A lower bound from an effective Hamiltonian: two C–O π bonds of VF(CO)₅

VF(CO)₅, octahedral at the metal. Bond lengths in Å: C5–O6 1.15. We keep 4 electrons in 4 localized RHF/6-31G orbitals, and freeze the other 98. Filled in the mean field: 1 = π(C5–O6), 2 = π′(C5–O6). Empty: 3 = π*′(C5–O6), 4 = π*(C5–O6).
H = Σ h_pq E_pq + ½ Σ (pq|rs) (E_pq E_rs − δ_qr E_ps), where E_pq = a†_p↑ a_q↑ + a†_p↓ a_q↓. It is defined by these rounded integrals, in millihartree, with h_pq = h_qp and (pq|rs) = (qp|rs) = (rs|pq). Any others are small, and are set to zero.
h11 = −2434, h22 = −2420, h33 = −1673, h44 = −1613, h12 = 4, h13 = 2, h14 = 317, h23 = 324, h24 = 2, h34 = −17
(11|11) = 642, (11|22) = 581, (11|33) = 477, (11|44) = 492, (22|22) = 628, (22|33) = 513, (22|44) = 463, (33|33) = 552, (33|44) = 497, (44|44) = 531
(12|12) = 27, (13|13) = 13, (14|14) = 133, (23|23) = 144, (24|24) = 13, (34|34) = 22
(11|12) = −2, (11|13) = −1, (11|14) = −125, (11|23) = −108, (11|34) = 5, (22|12) = −2, (22|14) = −100, (22|23) = −118, (22|34) = 5, (33|12) = 1, (33|13) = 1, (33|14) = 8, (33|23) = 20, (33|24) = 1, (33|34) = 3, (44|12) = 1, (44|13) = 1, (44|14) = 22, (44|23) = 18, (44|24) = 1, (44|34) = 3
(12|13) = −10, (12|14) = 2, (12|23) = 2, (12|24) = −8, (12|34) = 16, (13|14) = 2, (13|23) = 2, (13|24) = 13, (13|34) = 3, (14|23) = 113, (14|24) = 1, (14|34) = −2, (23|24) = 2, (23|34) = −2, (24|34) = 4

The aim is a lower bound on the lowest singlet level from a small matrix. The search is for the few configurations that have to be treated exactly. The exact low levels and their states were computed first, by diagonalization. No proof relies on them, but they were used to pose the problem, and help to choose where to start, which bounds to try or keep and when to stop. A ket such as |u2d0⟩ is the normalized, spin-adapted configuration with those occupations n1, n2, …, where u and d are single electrons that raise and lower the running spin by ½ (Condon–Shortley phases, creators in orbital order). Numbers are shown rounded, so 0.00 need not be exactly zero, and bounds are rounded outwards. Any number whose inputs aren't all shown comes from unrounded values, and a list of the lowest or largest may stop within a tie.

Setting up
E₁ ≤ E₂ ≤ … are the levels of H on the 20 singlet configurations of 4 electrons.
Measure energies from ⟨2200|H|2200⟩ = 2h11 + 2h22 + (11|11) + (22|22) + 4(11|22) − 2(12|12) = −2·2434 − 2·2420 + 642 + 628 + 4·581 − 2·27 = −6168. The mean field of |2200⟩, F_pq = h_pq + Σ_r n_r [(pq|rr) − ½(pr|rq)], has F11 = −657, F22 = −657, F33 = 150 and F44 = 151, with the rest at most 1 in size.
The lowest diagonal energies:
  |2200⟩ at 0
  ⟨u2d0|H|u2d0⟩ = F33 − F11 − (11|33) + 2(13|13) = 150 + 657 − 477 + 2·13 = 356 (π → π*′)
  ⟨2u0d|H|2u0d⟩ = F44 − F22 − (22|44) + 2(24|24) = 151 + 657 − 463 + 2·13 = 371 (π′ → π*)
  |2ud0⟩ at 582, |u20d⟩ at 582

Round 1
Gershgorin's theorem, with positive weights w, comes from a square (w_g c_f ± w_f c_g)² in the amplitudes of each two coupled configurations. Outside a chosen model space, it puts H above the diagonal matrix G_f = H_ff − R_f/w_f, with R_f = Σ |H_fg| w_g over the others outside. If the model space has m configurations, then by min-max level m + 1 is at least the lowest row G_f.
Take |2200⟩ as the model space. To reach a target t, start at w = 1 and keep raising each weight to the first whole number above R_f/(H_ff − t).
Take the target t = 0.2 H_ff − 350, the best for the fold below of ten that were tried, each raised by bisection as far as limited weights allow. Five rows fall short, the worst needing 989/816 = 1.2 for |2ud0⟩, 1040/816 = 1.3 for |u20d⟩ and 1737/1273 = 1.4 for |uudd⟩. The weights settle at 40 for |u20d⟩; 39 for |uudd⟩; 38 for |2ud0⟩; 30 for |udud⟩, |u02d⟩ and |0ud2⟩; 26 for |0202⟩; 2 to 25 for 12 more. For example:
  |u20d⟩: 582 − (210·38 to |2ud0⟩ + 213·30 to |0ud2⟩ + 18136 to 14 others)/40 = −231
Let i and j run over a model space, and on the span of the other configurations let H be at least a diagonal matrix with entries b_f > e. Completing the square in their amplitudes folds them into the effective Hamiltonian M_ij = H_ij − Σ_f H_if H_fj/(b_f − e) (Löwdin's partitioning). As H − e has no more negative eigenvalues than M − e, and M falls as e rises, level k is at least the lesser of e and M's k-th eigenvalue.
Fold into |2200⟩, with b_f = 0.2 H_ff − 350 and e = −367. This e is a round value near the best one, which was found numerically. The largest terms:
  |2020⟩: coupling 144; H_ff = 1030, b_f − e = 223
  |uudd⟩: coupling 173; H_ff = 1153.5, b_f − e = 248
  |udud⟩: coupling −126; H_ff = 948.5, b_f − e = 207
  |0202⟩: coupling 133; H_ff = 1087, b_f − e = 234
Then:
  M11 = 0 − 173²/248 − 144²/223 − 126²/207 − … = −368.2
So E₁ ≥ −368.2.
A configuration with the coupling v to M's eigenvector costs the bound v²/(b_f − e), against a second-order estimate of v²/(H_ff − e). Moving it into the model space should save about the difference, but moving in a low configuration may instead raise every b_f.
Candidates:
  |2ud0⟩: H_ff = 582, v = 0, cost 0, estimate 0
  |2020⟩: H_ff = 1030, v = 144, cost 93, estimate 15
  |u20d⟩: H_ff = 582, v = 0, cost 0, estimate 0
  |uudd⟩: H_ff = 1153.5, v = 173, cost 121, estimate 20
  |udud⟩: H_ff = 948.5, v = −126, cost 77, estimate 12
Moving in each pair, with a new scan of the targets for each:
  |2ud0⟩ and |2020⟩, with t = 20: E₁ ≥ −206
  |2ud0⟩ and |u20d⟩, with t = 170: E₁ ≥ −251
  |2ud0⟩ and |uudd⟩, with t = 200: E₁ ≥ −152
  |2ud0⟩ and |udud⟩, with t = 0.2 H_ff − 80: E₁ ≥ −238
  |2020⟩ and |u20d⟩, with t = 0.2 H_ff − 60: E₁ ≥ −243
  |2020⟩ and |uudd⟩, with t = 0.3 H_ff − 160: E₁ ≥ −137
  |2020⟩ and |udud⟩, with t = 0.2 H_ff − 160: E₁ ≥ −193
  |u20d⟩ and |uudd⟩, with t = 0.2 H_ff + 80: E₁ ≥ −157
  |u20d⟩ and |udud⟩, with t = 100: E₁ ≥ −219
  |uudd⟩ and |udud⟩, with t = 0.4 H_ff − 230: E₁ ≥ −128

Round 2
Take |2200⟩, |uudd⟩ and |udud⟩ as the model space.
Take the target t = 0.4 H_ff − 230. Four rows fall short, the worst needing 786/579 = 1.4 for |2ud0⟩, 803/579 = 1.4 for |u20d⟩ and 1485/1383 = 1.1 for |0ud2⟩. The weights settle at 37 for |u20d⟩; 36 for |2ud0⟩; 26 for |0ud2⟩; 25 for |u02d⟩; 22 for |0202⟩; 20 for |2020⟩; 18 for |0022⟩; 3 to 4 for 10 more. For example:
  |u20d⟩: 582 − (210·36 to |2ud0⟩ + 213·26 to |0ud2⟩ + 8278 to 12 others)/37 = 4
Fold into |2200⟩, |uudd⟩ and |udud⟩, with b_f = 0.4 H_ff − 230 and e = −128. The largest terms:
  |2020⟩: couplings 144, 196, −81; H_ff = 1030, b_f − e = 310
  |u20d⟩: couplings 0, 137, −99; H_ff = 582, b_f − e = 131
  |u02d⟩: couplings 0, 323, −167; H_ff = 1865, b_f − e = 644
  |0202⟩: couplings 133, 196, −81; H_ff = 1087, b_f − e = 333
  |0ud2⟩: couplings 0, 312, −165; H_ff = 1922, b_f − e = 667
Then:
  M11 = 0 − 144²/310 − 133²/333 − 13²/268 − … = −121.4
  M22 = 1153.5 − 323²/644 − 312²/667 − 137²/131 − … = 317.6
  M33 = 948.5 − 99²/131 − 84²/131 − 167²/644 − … = 674.2
  M23 = −217.4 + 137·99/131 + 323·167/644 + 312·165/667 + … = 249.3
  M12 = 173.2 − 144·196/310 − 133·196/333 + 13·23/268 + … = 6.0
M's lower triangle:
  |2200⟩: −121.4
  |uudd⟩: 6.0, 317.6
  |udud⟩: −57.9, 249.33, 674.16
Its eigenvalues are −127.2, 192.55 and 805.0. So E₁ ≥ −128.
The eigenvector for E₁ is (0.99, −0.07, 0.09). Candidates:
  |2ud0⟩: H_ff = 582, v = −15.5, cost 1.8, estimate 0.34
  |2020⟩: H_ff = 1030, v = 123, cost 49, estimate 13
  |u20d⟩: H_ff = 582, v = −18, cost 2.5, estimate 0.46
  |0202⟩: H_ff = 1087, v = 112, cost 38, estimate 10
Moving in each pair, with a new scan of the targets for each, but keeping equal weights where they do nearly as well:
  |2ud0⟩ and |2020⟩, with t = 0.5 H_ff − 160: E₁ ≥ −86.4
  |2ud0⟩ and |u20d⟩, with equal weights: E₁ ≥ −84.1
  |2ud0⟩ and |0202⟩, with equal weights: E₁ ≥ −90.2
  |2020⟩ and |u20d⟩, with equal weights: E₁ ≥ −86.7
  |2020⟩ and |0202⟩, with t = 0.4 H_ff − 70: E₁ ≥ −112.2
  |u20d⟩ and |0202⟩, with t = 0.5 H_ff − 130: E₁ ≥ −86.2

Round 3
Take |2200⟩, |uudd⟩, |udud⟩, |2ud0⟩ and |u20d⟩ as the model space. Equal weights give:
  |u2d0⟩: 356 − (138 to |ud20⟩ + 136 to |02ud⟩ + 87 to |0u2d⟩ + 45.1 to 9 others) = −50.1
  |2u0d⟩: 371 − (140 to |20ud⟩ + 130 to |ud02⟩ + 87 to |u0d2⟩ + 47 to 9 others) = −33
The other 13 rows are at least 437. So E₆ ≥ −51.
Fold into |2200⟩, |uudd⟩, |udud⟩, |2ud0⟩ and |u20d⟩, with b_f = G_f and e = −84.1. The largest terms:
  |2020⟩: couplings 144, 196, −81, 195, 0; H_ff = 1030, b_f − e = 620
  |u2d0⟩: couplings −1.4, −6.1, 2.1, 3, −2; H_ff = 356, b_f − e = 34
  |u02d⟩: couplings 0, 323, −167, 213, 144; H_ff = 1865, b_f − e = 897
  |0202⟩: couplings 133, 196, −81, 0, 208; H_ff = 1087, b_f − e = 617
  |0ud2⟩: couplings 0, 312, −165, 133, 213; H_ff = 1922, b_f − e = 867
  |0022⟩: couplings 0, 173, −126, 0, 0; H_ff = 2623, b_f − e = 1345
Then:
  M11 = 0 − 144²/620 − 133²/617 − 13²/910 − … = −62.6
  M22 = 1153.5 − 323²/897 − 312²/867 − 196²/617 − … = 775.6
  M33 = 948.5 − 165²/867 − 167²/897 − 126²/1345 − … = 851.6
  M44 = 582 − 195²/620 − 213²/897 − 133²/867 − … = 448.9
  M25 = 137.2 − 312·213/867 − 196·208/617 − 323·144/897 + … = −57.3
M's lower triangle:
  |2200⟩: −62.6
  |uudd⟩: 85.9, 775.6
  |udud⟩: −90.3, −28.8, 851.6
  |2ud0⟩: −45.5, −66.7, 5.9, 448.9
  |u20d⟩: −45.1, −57.3, −4.7, 143.2, 436.2
Its eigenvalues are −84.0, 299.1, 552.6, 799.2 and 882.8. So E₁ ≥ −84.1.
The eigenvector for E₁ is (0.99, −0.09, 0.09, 0.06, 0.06). Candidates:
  |2u0d⟩: H_ff = 371, v = 0.64, cost 0.008, estimate 0.001
  |2020⟩: H_ff = 1030, v = 129, cost 27, estimate 15
  |u2d0⟩: H_ff = 356, v = −0.62, cost 0.011, estimate 0.001
  |0202⟩: H_ff = 1087, v = 120, cost 23, estimate 12
  |0ud2⟩: H_ff = 1922, v = −22, cost 0.56, estimate 0.24
Moving in each pair, with a new scan of the targets for each, but keeping equal weights where they do nearly as well:
  |2u0d⟩ and |2020⟩, with equal weights: E₁ ≥ −76.8
  |2u0d⟩ and |u2d0⟩, with t = 630: E₁ ≥ −74.1
  |2u0d⟩ and |0202⟩, with equal weights: E₁ ≥ −77.7
  |2u0d⟩ and |0ud2⟩, with equal weights: E₁ ≥ −77.2
  |2020⟩ and |u2d0⟩, with equal weights: E₁ ≥ −76.8
  |2020⟩ and |0202⟩, with equal weights: E₁ ≥ −71.9
  |2020⟩ and |0ud2⟩, with equal weights: E₁ ≥ −68.7
  |u2d0⟩ and |0202⟩, with equal weights: E₁ ≥ −77.7
  |u2d0⟩ and |0ud2⟩, with equal weights: E₁ ≥ −77.2
  |0202⟩ and |0ud2⟩, with equal weights: E₁ ≥ −74.7

Round 4
Take |2200⟩, |uudd⟩, |udud⟩, |2ud0⟩, |u20d⟩, |2020⟩ and |0ud2⟩ as the model space. Equal weights give:
  |u2d0⟩: 356 − (138 to |ud20⟩ + 136 to |02ud⟩ + 87 to |0u2d⟩ + 41.2 to 7 others) = −46.2
  |2u0d⟩: 371 − (140 to |20ud⟩ + 130 to |ud02⟩ + 87 to |u0d2⟩ + 42 to 7 others) = −28
The other 11 rows are at least 445. So E₈ ≥ −47.
Fold into |2200⟩, |uudd⟩, |udud⟩, |2ud0⟩, |u20d⟩, |2020⟩ and |0ud2⟩, with b_f = G_f and e = −68.7. The largest terms:
  |2u0d⟩: couplings 0, −4.9, 2.8, −2, 1, −2.8, −2; H_ff = 371, b_f − e = 40
  |2002⟩: couplings 13, −23, 19, 5.7, 11, 22, −14; H_ff = 949, b_f − e = 952
  |u2d0⟩: couplings −1.4, −6.1, 2.1, 3, −2, −2.8, −1; H_ff = 356, b_f − e = 22
  |u02d⟩: couplings 0, 323, −167, 213, 144, 290, 210; H_ff = 1865, b_f − e = 1381
  |0220⟩: couplings 13, −23, 19, 14, 4.2, 27, −5.7; H_ff = 926, b_f − e = 927
  |0202⟩: couplings 133, 196, −81, 0, 208, 0, 337; H_ff = 1087, b_f − e = 939
  |0022⟩: couplings 0, 173, −126, 0, 0, 133, 532; H_ff = 2623, b_f − e = 1994
Then:
  M11 = 0 − 133²/939 − 13²/927 − 13²/952 − … = −19.3
  M22 = 1153.5 − 323²/1381 − 196²/939 − 173²/1994 − … = 1018.6
  M33 = 948.5 − 167²/1381 − 126²/1994 − 81²/939 − … = 911.8
  M44 = 582 − 213²/1381 − 3²/22 − 14²/927 − … = 548.4
  M27 = 312.3 − 196·337/939 − 323·210/1381 − 173·532/1994 + … = 145.9
M's lower triangle:
  |2200⟩: −19.34
  |uudd⟩: 145.7, 1018.6
  |udud⟩: −115.0, −148.7, 911.8
  |2ud0⟩: −0.1, 70.0, −58.9, 548.4
  |u20d⟩: −29.8, 60.1, −63.8, 187.96, 520.56
  |2020⟩: 143.2, 116.4, −37.96, 150.1, −30.8, 958.3
  |0ud2⟩: −47.4, 145.9, −75.8, 100.8, 116.7, −79.4, 1626.8
Its lowest eigenvalues are −68.7, 320.3, 660.3, 802.2 and 901.6. So E₁ ≥ −68.7.

A trial state for E₁
Let ψ be the normalized lowest state in a trial space of selected configurations, with the mean μ (an upper bound), the residual r = (H − μ)ψ and the variance σ² = |r|². Select |2200⟩, |uudd⟩, |udud⟩, |2ud0⟩, |u20d⟩, |2020⟩ and |0ud2⟩. Then μ = −50.1 and σ² = 18400. Here ψ = 0.98|2200⟩ − 0.12|uudd⟩ − 0.11|2020⟩ + 0.10|udud⟩ + 0.06|2ud0⟩ + 0.02|0ud2⟩ + 0.01|u20d⟩.
The largest |r| are 109 on |0202⟩, 68 on |u02d⟩ and 37 on |0022⟩. Add all above 50, which takes the trial space from seven to nine configurations. Then μ = −63.87 and σ² = 1090.

Result
So E₁ lies in [−68.7, −63.8], a window of 4.9. Diagonalization gives E₁ = −64.52 and E₂ = 302 (computed).

A second case: 3 electrons in a doublet, with the same Hamiltonian

The aim is a lower bound on the lowest doublet level from a small matrix. The search is for the few configurations that have to be treated exactly. Again the exact levels and states were used to pose the problem, and help to choose where to start, which bounds to try or keep and when to stop.

Setting up
E₁ ≤ E₂ ≤ … are the levels of H on the 20 doublet configurations of 3 electrons.
Measure energies from ⟨u200|H|u200⟩ = h11 + 2h22 + (22|22) + 2(11|22) − (12|12) = −2434 − 2·2420 + 628 + 2·581 − 27 = −5511. The mean field of |u200⟩ has F11 = −978, F22 = −1224.5, F33 = −320.5, F44 = −274.5, F14 = 62.5 and F23 = 103, with the rest at most 5 in size.
The lowest diagonal energies:
  ⟨2u00|H|2u00⟩ = F11 − F22 + ½(11|11) − (11|22) + ½(12|12) = −978 + 1224.5 + ½·642 − 581 + ½·27 = 0 (π′ → π)
  |u200⟩ at 0
  ⟨udu0|H|udu0⟩ = F33 − F22 − (22|33) + 1.5(12|12) + ½(23|23) = −320.5 + 1224.5 − 513 + 1.5·27 + ½·144 = 503.5 (π′ → π*′)
  ⟨02u0|H|02u0⟩ = F33 − F11 + ½(11|11) − (11|33) + ½(13|13) = −320.5 + 978 + ½·642 − 477 + ½·13 = 508 (π → π*′)
  |200u⟩ at 523

Round 1
Take |u200⟩ as the model space.
Take the target t = −310, the best for the fold below of ten that were tried, each raised by bisection as far as limited weights allow. Four rows fall short, the worst needing 675/310 = 2.2 for |2u00⟩, 1035/916.5 = 1.1 for |uud0⟩ and 1062/936 = 1.1 for |uu0d⟩. The weights settle at 7 for |2u00⟩; 4 for |20u0⟩ and |uu0d⟩; 3 for |ud0u⟩, |uud0⟩, |0u02⟩ and |u0ud⟩; 2 for 7 more; 1 elsewhere. For example:
  |2u00⟩: 0 − (118·4 to |20u0⟩ + 113·4 to |uu0d⟩ + 1212 to 13 others)/7 = −305
Fold into |u200⟩, with b_f = G_f and e = −336. This e is a round value near the best one, which was found numerically. The largest terms:
  |udu0⟩: coupling −83; H_ff = 503.5, b_f − e = 111
  |u020⟩: coupling 144; H_ff = 1224, b_f − e = 399
  |020u⟩: coupling 125; H_ff = 599, b_f − e = 163
  |0udu⟩: coupling 151; H_ff = 1404.5, b_f − e = 295
Then:
  M11 = 0 − 125²/163 − 151²/295 − 83²/111 − … = −337.92
So E₁ ≥ −338.
Candidates:
  |2u00⟩: H_ff = 0, v = 0, cost 0, estimate 0
  |udu0⟩: H_ff = 503.5, v = −83.4, cost 63, estimate 8.3
  |uu0d⟩: H_ff = 626, v = 2.4, cost 0.097, estimate 0.006
  |020u⟩: H_ff = 599, v = 125, cost 96, estimate 17
  |0udu⟩: H_ff = 1404.5, v = 151, cost 77, estimate 13
Moving in each pair, with a new scan of the targets for each:
  |2u00⟩ and |udu0⟩, with t = −10: E₁ ≥ −257
  |2u00⟩ and |uu0d⟩, with t = −30: E₁ ≥ −270
  |2u00⟩ and |020u⟩, with t = 0.2 H_ff − 140: E₁ ≥ −254
  |2u00⟩ and |0udu⟩, with t = −10: E₁ ≥ −255
  |udu0⟩ and |uu0d⟩, with t = 0.3 H_ff − 240: E₁ ≥ −275
  |udu0⟩ and |020u⟩, with t = −300: E₁ ≥ −307
  |udu0⟩ and |0udu⟩, with t = −300: E₁ ≥ −298
  |uu0d⟩ and |020u⟩, with t = 0.2 H_ff − 200: E₁ ≥ −276
  |uu0d⟩ and |0udu⟩, with t = 0.3 H_ff − 240: E₁ ≥ −292
  |020u⟩ and |0udu⟩, with t = −300: E₁ ≥ −298

Round 2
Take |u200⟩, |2u00⟩ and |020u⟩ as the model space.
Take the target t = 0.2 H_ff − 140. Six rows fall short, the worst needing 772/582 = 1.3 for |20u0⟩, 895/625 = 1.4 for |uud0⟩ and 948/641 = 1.5 for |uu0d⟩. The weights settle at 39 for |uu0d⟩; 34 for |20u0⟩; 30 for |ud0u⟩; 27 for |u0ud⟩; 25 for |0u02⟩; 21 for |00u2⟩; 20 for |u0du⟩; 2 to 12 for 10 more. For example:
  |uu0d⟩: 626 − (302.5·25 to |0u02⟩ + 246·27 to |u0ud⟩ + 10691 to 11 others)/39 = −12
Fold into |u200⟩, |2u00⟩ and |020u⟩, with b_f = 0.2 H_ff − 140 and e = −254. The largest terms:
  |20u0⟩: couplings −2, 118, 0; H_ff = 553, b_f − e = 225
  |uud0⟩: couplings 120, −1.2, 138; H_ff = 606.5, b_f − e = 235
  |uu0d⟩: couplings 2.4, −113, 1.2; H_ff = 626, b_f − e = 239
  |u020⟩: couplings 144, −2, 0; H_ff = 1224, b_f − e = 359
  |0udu⟩: couplings 151, −1.4, 314; H_ff = 1404.5, b_f − e = 395
Then:
  M11 = 0 − 120²/235 − 144²/359 − 151²/395 − … = −210.5
  M22 = 0 − 118²/225 − 113²/239 − 138²/378 − … = −250.9
  M33 = 599 − 314²/395 − 138²/235 − 144²/529 − … = 209.4
  M13 = 125 − 151·314/395 − 120·138/235 − 83·57/215 + … = −89.1
  M12 = 0 + 2.4·113/239 + 2·118/225 + 2.4·138/378 + … = 6.7
M's lower triangle:
  |u200⟩: −210.5
  |2u00⟩: 6.7, −250.9
  |020u⟩: −89.1, 4.2, 209.45
Its eigenvalues are −253.2, −226.4 and 227.6. So E₁ ≥ −254.
The eigenvector for E₁ is (−0.28, 0.96, −0.06). Candidates:
  |20u0⟩: H_ff = 553, v = 114, cost 57, estimate 16
  |uu0d⟩: H_ff = 626, v = −108.6, cost 49, estimate 13
  |u0ud⟩: H_ff = 1321.5, v = −133, cost 47, estimate 11
Moving in each pair, with a new scan of the targets for each:
  |20u0⟩ and |uu0d⟩, with t = 0.2 H_ff − 30: E₁ ≥ −191
  |20u0⟩ and |u0ud⟩, with t = 0.2 H_ff − 30: E₁ ≥ −191
  |uu0d⟩ and |u0ud⟩, with t = 0.2 H_ff − 30: E₁ ≥ −191

Round 3
Take |u200⟩, |2u00⟩, |020u⟩, |uu0d⟩ and |u0ud⟩ as the model space.
Take the target t = 0.2 H_ff − 30. Three rows fall short, needing 698/433 = 1.6 for |udu0⟩, 575/457 = 1.3 for |ud0u⟩ and 889/515 = 1.7 for |uud0⟩. The weights settle at 40 for |uud0⟩; 36 for |udu0⟩; 27 for |u020⟩; 22 for |0udu⟩; 17 for |002u⟩; 14 for |0uud⟩; 2 to 6 for 9 more. For example:
  |uud0⟩: 606.5 − (301·27 to |u020⟩ + 202·22 to |0udu⟩ + 7980 to 10 others)/40 = 93
Fold into |u200⟩, |2u00⟩, |020u⟩, |uu0d⟩ and |u0ud⟩, with b_f = 0.2 H_ff − 30 and e = −191. The largest terms:
  |20u0⟩: couplings −2, 118, 0, −138, −245; H_ff = 553, b_f − e = 272
  |uud0⟩: couplings 120, −1.2, 138, −5, −1.5; H_ff = 606.5, b_f − e = 282
  |ud0u⟩: couplings 1.4, −76, 3.5, 104, −3.5; H_ff = 534, b_f − e = 268
  |0udu⟩: couplings 151, −1.4, 314, −1.7, 0.87; H_ff = 1404.5, b_f − e = 442
  |0u02⟩: couplings −1, 133, −3, −303, −119; H_ff = 1309, b_f − e = 423
  |00u2⟩: couplings 0, 0, −2, −122, −421; H_ff = 2115, b_f − e = 584
Then:
  M11 = 0 − 151²/442 − 144²/406 − 120²/282 − … = −181.4
  M22 = 0 − 118²/272 − 133²/423 − 76²/268 − … = −125.2
  M33 = 599 − 314²/442 − 138²/282 − 144²/576 − … = 256.2
  M44 = 626 − 303²/423 − 138²/272 − 104²/268 − … = 271.9
  M45 = 246 − 138·245/272 − 122·421/584 − 303·119/423 + … = −50.4
M's lower triangle:
  |u200⟩: −181.4
  |2u00⟩: 4.0, −125.2
  |020u⟩: −60.4, 2.8, 256.2
  |uu0d⟩: 3.7, 71.2, 1.7, 271.9
  |u0ud⟩: 4.2, 18.1, −2.8, −50.4, 737.8
Its eigenvalues are −189.9, −138.2, 264.3, 279.7 and 743.4. So E₁ ≥ −191.
The eigenvector for E₁ is (0.99, −0.07, 0.13, 0.00, 0.00). Candidates:
  |uud0⟩: H_ff = 606.5, v = 137, cost 67, estimate 24
  |udu0⟩: H_ff = 503.5, v = −90, cost 31, estimate 12
  |u020⟩: H_ff = 1224, v = 143, cost 50, estimate 14
  |0udu⟩: H_ff = 1404.5, v = 191, cost 83, estimate 23
Moving in each pair, with a new scan of the targets for each:
  |uud0⟩ and |udu0⟩, with t = 280: E₁ ≥ −90.9
  |uud0⟩ and |u020⟩, with t = 280: E₁ ≥ −91.2
  |uud0⟩ and |0udu⟩, with t = 280: E₁ ≥ −95.8
  |udu0⟩ and |u020⟩, with t = 280: E₁ ≥ −93.9
  |udu0⟩ and |0udu⟩, with t = 280: E₁ ≥ −91.2
  |u020⟩ and |0udu⟩, with t = 0.3 H_ff + 90: E₁ ≥ −96.5

Round 4
Take |u200⟩, |2u00⟩, |020u⟩, |uu0d⟩, |u0ud⟩, |uud0⟩ and |udu0⟩ as the model space.
Take the target t = 280. Four rows fall short, the worst needing 302/228 = 1.3 for |02u0⟩, 566/254 = 2.2 for |ud0u⟩ and 383/273 = 1.4 for |20u0⟩. The weights settle at 8 for |ud0u⟩; 6 for |20u0⟩; 4 for |u0du⟩; 3 for |02u0⟩ and |0u02⟩; 2 for |200u⟩ and |00u2⟩; 1 elsewhere. For example:
  |ud0u⟩: 534 − (222·4 to |u0du⟩ + 163.3·3 to |0u02⟩ + 587 to 10 others)/8 = 288
Fold into |u200⟩, |2u00⟩, |020u⟩, |uu0d⟩, |u0ud⟩, |uud0⟩ and |udu0⟩, with b_f = G_f and e = −90.9. The largest terms:
  |20u0⟩: couplings −2, 118, 0, −138, −245, −2.4, 2.8; H_ff = 553, b_f − e = 412
  |ud0u⟩: couplings 1.4, −76, 3.5, 104, −3.5, 0, −9; H_ff = 534, b_f − e = 379
  |u020⟩: couplings 144, −2, 0, −2.4, −11, 301, −160; H_ff = 1224, b_f − e = 715
  |0uud⟩: couplings −16, 2.4, −4.9, 0, 4.5, −119.5, −188; H_ff = 1151.5, b_f − e = 1097
  |0udu⟩: couplings 151, −1.4, 314, −1.7, 0.87, 202, −105.5; H_ff = 1404.5, b_f − e = 653
  |0u02⟩: couplings −1, 133, −3, −303, −119, 2.4, 1.4; H_ff = 1309, b_f − e = 584
  |00u2⟩: couplings 0, 0, −2, −122, −421, 0, 1.4; H_ff = 2115, b_f − e = 384
Then:
  M11 = 0 − 151²/653 − 144²/715 − 16²/1097 − … = −64.4
  M22 = 0 − 118²/412 − 133²/584 − 76²/379 − … = −89.0
  M33 = 599 − 314²/653 − 144²/1191 − 27²/437 − … = 428.6
  M44 = 626 − 303²/584 − 138²/412 − 122²/384 − … = 354.6
  M45 = 246 − 122·421/384 − 138·245/412 − 303·119/584 + … = −30.6
M's lower triangle:
  |u200⟩: −64.38
  |2u00⟩: 1.7, −89.04
  |020u⟩: 51.9, 0.7, 428.6
  |uu0d⟩: 1.7, 16.0, −0.6, 354.6
  |u0ud⟩: 3.8, −29.0, −3.4, −30.6, 666.2
  |uud0⟩: 11.2, 0.3, 27.05, −3.2, 3.0, 390.9
  |udu0⟩: −29.8, −1.7, 2.8, 3.6, −1.6, −24.3, 411.1
Its lowest eigenvalues are −90.8, −71.6, 351.8, 366.3 and 419.9. So E₁ ≥ −90.9.

A trial state for E₁
Select |u200⟩, |2u00⟩, |020u⟩, |uu0d⟩, |u0ud⟩, |uud0⟩ and |udu0⟩. Then μ = −44.55 and σ² = 13800. Here ψ = 0.97|u200⟩ − 0.15|020u⟩ − 0.13|uud0⟩ + 0.11|udu0⟩ − 0.07|2u00⟩ − 0.01|uu0d⟩ − 0.01|u0ud⟩.

Result
So E₁ lies in [−90.9, −44.5], a window of 46.4. Diagonalization gives E₁ = −58.6 and E₂ = −53 (computed).